Weighted clusters for the spin-1/2 Heisenberg model on a 1/4-depleted simple cubic lattice, J = (0.3, 1, 0.3, 0.3)

Spins 1/2 sit on an infinite simple cubic lattice with 1/4 of its sites removed. Its 3D cell has six sites (A1, A2, B1 to B4), and B1(0,0,−1) is B1 shifted by (0,0,−1) cells. Each cell's 13 bonds form four symmetry classes:
class 1, J₁ = 0.3: A1–B1, A1–B1(0,0,−1), A1–B2, A1–B2(0,1,0), A2–B3, A2–B3(0,1,0), A2–B4, A2–B4(0,0,−1) (making sheets)
class 2, J₂ = 1: B1–B4, B2–B3 (making dimers)
class 3, J₃ = 0.3: B1–B3(−1,1,0), B2–B4(−1,0,−1) (making dimers)
class 4, J₄ = 0.3: A1–A2 (making dimers)
H = Σ J Sᵢ·Sⱼ counts each bond once, with ħ = 1. Bound the ground-state energy per site, e.

Bounds are rounded outwards (lower ones down, upper ones up). Unless stated otherwise, gaps and percentages come from the printed numbers.

Let c₁, c₂, c₃, c₄ be the means of ⟨S·S⟩ over each class. Then e = 0.4 c₁ + (1/3)c₂ + 0.1 c₃ + 0.05 c₄. Adding angular momenta shows c₂ + c₃ ≥ −1 on a two-arm star (B1, B4, B3(−1,1,0)), c₁ + c₂ ≥ −1 on a two-arm star (B1, A1, B4), 2c₁ + c₄ ≥ −5/4 on a three-arm star (A1, A2, B1, B2) and 2c₁ + c₂ ≥ −5/4 on a three-arm star (B1, A1, B4, A1(0,0,1)). Multiplying by 0.1, 1/6, 0.05 and 1/15 and summing gives e ≥ −0.4125.

Any state bounds e from above. These repeat a unit along the given cell vectors, perhaps with commuting or disjoint gates on top, so that interval arithmetic can evaluate them on the infinite lattice.
optimized unit | repeated by | e ≤
six unentangled spins | (1,0,0) (0,1,0) (0,0,1) | −0.2208
six spins with 13 commuting gates exp(−iθSᶻSᶻ), one a bond, in local axes | (1,0,0) (0,1,0) (0,0,1) | −0.3162
one 12-site cluster | (1,0,0) (1,−1,1) (0,1,1) | −0.3173
one 12-site cluster joined by three 4-site gates | (1,0,0) (1,−1,2) (0,1,0) | −0.3251

For Anderson's cluster bound, spread one cell's total couplings, 2.4 for c₁, 2 for c₂, 0.6 for c₃ and 0.3 for c₄, over the matching terms in a cluster, to make an operator W. Averaged over its symmetry copies, ⟨W⟩ = 6e in the ground state, so e ≥ λ/6 for its lowest eigenvalue λ. The weights can be tuned, and other terms added with weights that cancel over equivalent places, since neither changes that average. These are six of 47 clusters tried with tuned weights, each the best trade-off of bound and simplicity in its size range, except IV, picked as a weaker contrast:
I, B1 with its four neighbours and two further sites: B1, B3(−1,1,0), B4, A1, A1(0,0,1), A2, A2(0,0,1)
II, B1 with its four neighbours and four further sites: B1, B3(−1,1,0), B4, B2(−1,1,0), B2(1,0,1), A1, A1(0,0,1), A2, A2(0,0,1)
III, B1 with its four neighbours and six further sites: B1, B3(−1,1,0), B4, B2(−1,1,0), B2(1,0,1), A1, A1(0,0,1), A2, A2(0,0,1), B1(0,0,1), B1(0,0,−1)
IV, a class-2 bond with its six neighbours and four further sites: B1, B4, B2(1,0,1), B3(−1,1,0), A1, A2, A1(0,0,1), A2(0,0,1), B1(0,0,1), B1(0,0,−1), B4(0,0,1), B4(0,0,−1)
V, B1 with its four neighbours and eight further sites: B1, B3(−1,1,0), B4, B2(−1,1,0), B2(1,0,1), A1, A1(0,0,1), A2, A2(0,0,1), A2(−1,0,0), A2(−1,1,0), B1(0,0,1), B1(0,0,−1)
VI, B1 with its four neighbours and ten further sites: B1, B3(−1,1,0), B4, B2(−1,1,0), B2(1,0,1), A1, A1(0,0,1), A2, A2(0,0,1), A2(−1,0,0), A2(−1,1,0), B1(0,0,1), B1(0,0,−1), A1(−1,0,0), A1(−1,1,0)

The table has certified lower bounds on e, with the number of free weights in brackets. The gap is from a row's best bound to the best trial state's energy, relative to that energy's magnitude, 0.3251.
cluster | sites | bonds by class | equal weights | tuned weights | added pair terms | added four-site terms | gap | seconds
I | 7 | 4+1+1+2 | −0.3574 | −0.3554 (1) | −0.3554 (3) | −0.3554 (11) | 9.3% | <0.1
II | 9 | 4+2+2+2 | −0.3913 | −0.3530 (3) | −0.3523 (9) | −0.3523 (57) | 8.4% | 0.3
III | 11 | 6+2+2+2 | −0.3960 | −0.3490 (4) | −0.3479 (11) | −0.3479 (60) | 7.0% | 2
IV | 12 | 8+3+2+2 | −0.3746 | −0.3505 (2) | −0.3505 (3) | −0.3505 (13) | 7.8% | 0.9
V | 13 | 8+2+2+2 | −0.3691 | −0.3471 (5) | −0.3448 (16) | not run | 6.1% | 2
VI | 15 | 10+2+2+4 | −0.3683 | −0.3462 (7) | −0.3443 (24) | not run | 5.9% | 19
On VI, tuned weights close 51% of the gap from −0.3683 and added pair terms 4.4%. The 11 sites of III beat the 12 of IV by 0.0026.

Number the sites of V from 1 to 13. Each row's terms share its weight evenly.
for | terms | equal weight | mean in a ground state of that W | tuned weight
c₁ | 1–6, 1–7 | 0.6 | −0.199 | 1.2
c₁ | 2–10, 2–11 | 0.6 | −0.185 | 0.3
c₁ | 3–8, 3–9 | 0.6 | −0.249 | 0.7
c₁ | 6–13, 7–12 | 0.6 | −0.615 | 0.2
c₂ | 1–3 | 1 | −0.592 | 1.7
c₂ | 2–4 | 1 | −0.683 | 0.3
c₃ | 1–2 | 0.3 | −0.104 | 0.4
c₃ | 3–5 | 0.3 | −0.237 | 0.2
c₄ | 6–8, 7–9 | 0.3 | −0.295 | 0.3
Equal weights let c₁ be −0.615 on 6–13 but −0.185 on the equivalent 2–10. Tuning gives these two terms the weights 0.10 and 0.15, and both means become −0.275 in a mixture of the tuned W's lowest states. For total Sᶻ = 1/2, 3/2, 5/2, 7/2, 9/2, W's lowest levels are −2.0831, −2.0831, −2.0831, −1.8585, −1.5268, and no other sector goes below the least of them. With these rounded weights, interval Cholesky factorization proves W ≥ −2.0832, so e ≥ −0.3472. The table's −0.3471 comes from a separate certificate, with the weights tuned to seven decimals.

That optimum still tells apart operators that the lattice makes equivalent. Added terms equalize the sets (a), (b) and (c) in turn, each the best of up to four tried, using seven of the eleven further free weights.
set | added terms | mean just before its turn | weight
(a) | S·S on 1–10, 1–11 | 0.102 | −0.223
(a) | S·S on 2–6, 2–7 | 0.129 | 0.057
(a) | S·S on 5–8, 5–9 | 0.180 | 0.166
(b) | S·S on 6–7 | 0.198 | −0.255
(b) | S·S on 8–9 | 0.207 | 0.229
(b) | S·S on 10–11 | 0.250 | 0.026
(c) | S·S on 1–8, 1–9 | 0.203 | 0.142
(c) | S·S on 3–6, 3–7 | 0.202 | −0.249
(c) | S·S on 4–10, 4–11 | 0.207 | 0.134
(c) | S·S on 8–13, 9–12 | 0.202 | −0.027
The nine earlier weights are now 1.043, 0.208, 0.947, 0.202, 1.837, 0.163, 0.299, 0.301, 0.3. With this rounding, W ≥ −2.0689, so e ≥ −0.3449, a gain of 0.0023. With unrounded weights, the three steps bring 74%, 21% and 5% of the gain. The table's −0.3448 comes from a separate certificate, with all 16 free weights tuned to seven decimals.

The best lower bound is the table's entry for VI with added pair terms, whose certificate isn't printed. So −0.3443 ≤ e ≤ −0.3251, which is 0.1043 to 0.1235 below the unentangled state's −0.2208. Quantum Monte Carlo on 864 sites at temperature 1/40 gives an uncertified −0.3302 ± 0.0001, 73% of the way from the lower bound to the upper.
uncertified mean | optimum of cluster VI | best trial state | difference × coefficient in e
c₁ | −0.2722 | −0.2085 | 0.0255
c₂ | −0.5906 | −0.6274 | −0.0123
c₃ | −0.1205 | −0.0924 | 0.0028
c₄ | −0.5293 | −0.4671 | 0.0031
The last column adds up to 0.0191, which differs from cluster VI's gap of 0.0192 owing to rounding.

Retuning cluster V, without added terms, at other values of J₃ gives these bounds, beside its uncertified means:
J₃ | e ≥ | c₁ | c₂ | c₃ | c₄
−0.3 | −0.3467 | −0.28 | −0.59 | 0.12 | −0.54
−0.1 | −0.3401 | −0.27 | −0.61 | 0.08 | −0.55
0.1 | −0.3398 | −0.27 | −0.61 | −0.07 | −0.55
0.5 | −0.3594 | −0.28 | −0.55 | −0.22 | −0.51
0.7 | −0.3770 | −0.28 | −0.51 | −0.30 | −0.49
1.1 | −0.4273 | −0.26 | −0.40 | −0.45 | −0.48
Used as a trial state at another J₃, the original ground state has energy e + ((1/3)c₃)(J₃ − 0.3), which can't be below that row's bound. Since e ≤ −0.3251, J₃ = 1.1 gives c₃ ≥ (−0.4273 + 0.3251)/(4/15) ≥ −0.384 and J₃ = −0.3 gives c₃ ≤ (−0.3467 + 0.3251)/(−0.2) ≤ 0.108.